Ground state of 6 logarithmic charges on the half-line x > −1 beside 2 fixed charges

6 classical unit charges move on the half-line x > −1, with the pair energy −ln|x − x′|. Each also has the energy U(x) = x − (1/2) ln|x + 1| − ln|x|, from a uniform field, a charge 1/2 fixed at −1 and a charge 1 fixed at 0. Find the lowest energy E₀, and how many charges lie on each side of 0.

Bounds, including the cost of any other n, are rounded outwards (lower ones down, upper ones up). Gaps come from the printed bounds.

With the order fixed, and the number n of charges left of 0, every term is convex, so the energy lies above its tangent plane and a stationary point is that sector's minimum. Following Stieltjes, let y = Π(x − x_i). The force on x_i from the other mobile charges is y″/(2y′), and must equal U′ = 1 − (1/2)/(x + 1) − 1/x. So (x² + x)y″ + (−2x² + x + 2)y′ vanishes at all 6 zeros of y, and is a multiple of y. The leading power fixes the factor as −12x + λ, with λ still free.

Moving −12xy to the left leaves a tridiagonal eigenvalue problem for λ:
1 ↦ 12x
x ↦ 10x² + x + 2
x² ↦ 8x³ + 4x² + 6x
x³ ↦ 6x⁴ + 9x³ + 12x²
x⁴ ↦ 4x⁵ + 16x⁴ + 20x³
x⁵ ↦ 2x⁶ + 25x⁵ + 30x⁴
x⁶ ↦ 36x⁶ + 42x⁵
The leading minors of λ minus this matrix, by the three-term recursion, are
λ
λ² − λ − 24
λ³ − 5λ² − 80λ + 96
λ⁴ − 14λ³ − 131λ² + 912λ + 1440
λ⁵ − 30λ⁴ − 27λ³ + 3608λ² − 3552λ − 34560
λ⁶ − 55λ⁵ + 603λ⁴ + 5963λ³ − 78032λ² − 55200λ + 691200
λ⁷ − 91λ⁶ + 2499λ⁵ − 13225λ⁴ − 290432λ³ + 2450880λ² + 2976768λ − 21980160

The last has 7 real roots. Each gives a y with a different n, as isolating its zeros in interval arithmetic shows, so every sector is covered. Σx and E use the unrounded zeros.
λ | Σx | zeros | n | E, at least
−10.006 | 23.003 | 0.325, 1.061, 2.212, 3.845, 6.117, 9.445 | 0 | −4.1990
−3.157 | 19.579 | −0.865, 0.63, 1.765, 3.394, 5.663, 8.991 | 1 | −7.5614
2.931 | 16.534 | −0.915, −0.556, 1.285, 2.941, 5.223, 8.557 | 2 | −8.038257
9.915 | 13.043 | −0.94, −0.693, −0.31, 2.316, 4.655, 8.015 | 3 | −5.9049
18.823 | 8.589 | −0.956, −0.777, −0.492, −0.184, 3.77, 7.227 | 4 | −0.7586
29.765 | 3.117 | −0.967, −0.832, −0.612, −0.352, −0.12, 6 | 5 | 7.9603
42.729 | −3.364 | −0.975, −0.87, −0.696, −0.48, −0.26, −0.085 | 6 | 20.8423
Each sector attains its E, so −8.038257 ≤ E₀ ≤ −8.038256, with n = 2. Any other n costs at least 0.47 more. For n = 2, y ≈ x⁶ − 16.53x⁵ + 80.72x⁴ − 93.15x³ − 131.1x² + 125.8x + 85.82.

Cluster bounds, for comparison. Averaging over all subsets of m charges, E is 30/(m(m − 1)) times the mean energy of a subset in the weaker field tU, with t = (m − 1)/5. The same equation gives a subset's minimum. The last column is the gap per pair, relative to the unit coupling.
m | t | best positions | minimum | factor | lower bound | gap
2 | 1/5 | −0.831, 5.8 | −1.22641 | 15 | −18.397 | 69%
3 | 2/5 | −0.85, 2.092, 7.199 | −2.70581 | 5 | −13.530 | 37%
4 | 3/5 | −0.858, 1.179, 3.734, 8.022 | −4.31162 | 5/2 | −10.780 | 18%
5 | 4/5 | −0.863, 0.815, 2.421, 4.85, 8.581 | −5.94676 | 3/2 | −8.921 | 5.9%